Building the Kantorovich potential of four electrons on 9 sites of a simple cubic lattice

A finite lattice model has four electrons, at most one per site. The sites are A (0,1,0), B (1,1,0), C (0,1,1), D (0,0,2), E (0,1,2), F (1,1,2), G (0,2,2), H (1,2,2), J (0,0,3). The Coulomb pair energy 36/r is rounded to w = 36, 25, 21, 18, 16, 15, 11, 11 at squared distances r² = 1, 2, 3, 4, 5, 6, 10, 11. The mean occupations are ρ = A 0.4, B 0.5, C 0.5, D 0.6, E 0.6, F 0.2, G 0.5, H 0.1, J 0.6. A plan is a mixture of configurations (lists of occupied sites) with these means, and V is the least mean repulsion of any plan. No quantum state with these occupations has less.

The pair energies are
   B  C  D  E  F  G  H  J
A 36 36 16 18 16 16 15 11
B    25 15 16 18 15 16 11
C       25 36 25 25 21 16
D          36 25 18 16 36
E             36 36 25 25
F                25 36 21
G                   36 16
H                      15

Given any potential u on the sites, call a configuration's repulsion minus its sum of u its net energy. If c is the lowest of the 126 net energies, averaging gives V ≥ c + Σ u_i ρ_i. Start from the Hartree potential Σ_{j≠i} w_ij ρ_j, rounded: u = A 76, B 65, C 93, D 85, E 98, F 93, G 77, H 83, J 68. The lowest are ADEH, AEHJ, with c = 126 − 76 − 85 − 98 − 83 = −216, so V ≥ −216 + 325.4 = 109.4.

If every lowest configuration has at most k electrons in a set S, but ρ(S) > k, raising u on S by δ gains δ(ρ(S) − k), until a fuller configuration ties. Each step scans many sets for an S with a large gain. It lists the configurations that are lowest, then one that ties with them soonest and its present net energy.
1. S = ABCDEGJ has ρ = 3.7 but gets 3 from ADEH, AEHJ. AEGJ has 4 there, at 122 − 76 − 98 − 77 − 68 = −197, so δ = 19. Now u = (95, 84, 112, 104, 117, 93, 96, 83, 87), c = −273, V ≥ 122.7.
2. S = BDEFJ has ρ = 2.5 but gets 2 from ADEH, AEGJ, AEHJ, BCDG. BCEJ has 3 there, at 129 − 84 − 112 − 117 − 87 = −271, so δ = 2. Now u = (95, 86, 112, 106, 119, 95, 96, 83, 89), c = −277, V ≥ 123.7.
3. S = CDEFGHJ has ρ = 3.1 but gets 3 from ADEH, AEGJ, AEHJ, BCDG, BCEJ. CDGJ has 4 there, at 136 − 112 − 106 − 96 − 89 = −267, so δ = 10. Now u = (95, 86, 122, 116, 129, 105, 106, 93, 99), c = −307, V ≥ 124.7.
4. S = BDEFGHJ has ρ = 3.1 but gets 3 from ADEH, AEGJ, AEHJ, BCDG, BCEJ, CDGJ. BDEG has 4 there, at 136 − 86 − 116 − 129 − 106 = −301, so δ = 6. Now u = (95, 92, 122, 122, 135, 111, 112, 99, 105), c = −325, V ≥ 125.3.
5. S = ABDJ has ρ = 2.1 but gets 2 from ADEH, AEGJ, AEHJ, BCDG, BCEJ, BDEG, BEGJ, CDGJ. ADGJ has 3 there, at 113 − 95 − 122 − 112 − 105 = −321, so δ = 4. Now u = (99, 96, 122, 126, 135, 111, 112, 99, 109), c = −333, V ≥ 125.7.
6. S = F has ρ = 0.2 but gets none from ADEH, ADGJ, AEGJ, AEHJ, BCDG, BCEJ, BDEG, BEGJ, CDGJ. ADFG has 1 there, at 116 − 99 − 126 − 111 − 112 = −332, so δ = 1. Now u = (99, 96, 122, 126, 135, 112, 112, 99, 109), c = −333, V ≥ 125.9.

The lowest configurations can now be mixed into ρ, and such a plan attains the bound:
probability | configuration | repulsion | sum of u
0.4 | BCEJ | 25 + 16 + 11 + 36 + 16 + 25 = 129 | 462
0.2 | ADFG | 16 + 16 + 16 + 25 + 18 + 25 = 116 | 449
0.1 | ADEH | 16 + 18 + 15 + 36 + 16 + 25 = 126 | 459
0.1 | ADGJ | 16 + 16 + 11 + 18 + 36 + 16 = 113 | 446
0.1 | BDEG | 15 + 16 + 15 + 36 + 18 + 36 = 136 | 469
0.1 | CDGJ | 25 + 25 + 16 + 18 + 36 + 16 = 136 | 469
Hence V = 0.4·129 + 0.2·116 + 0.1·126 + 0.1·113 + 0.1·136 + 0.1·136 = 125.9, which is 36.62 below the mean field, Σ_{i<j} w_ij ρ_i ρ_j = 162.52. Relative to that 36.62, the gap was 45% initially, 8.7% after step 1, 3.3% after step 3 and 0.55% after step 5.

Other starting points would have given:
trial potential | u, rounded | lowest | V ≥ | gap
zero | 0, 0, 0, 0, 0, 0, 0, 0, 0 | ABHJ, BCHJ | 104 | 60%
the Fermi–Amaldi potential, 3/4 of Σ_{j≠i} w_ij ρ_j | 57, 49, 70, 64, 73, 70, 58, 62, 51 | AEHJ | 110.3 | 43%
the potential of ρ less the one unit of charge nearest the site (its own first) | 54, 48, 75, 71, 83, 66, 59, 53, 54 | ADEH, AEHJ | 120.9 | 14%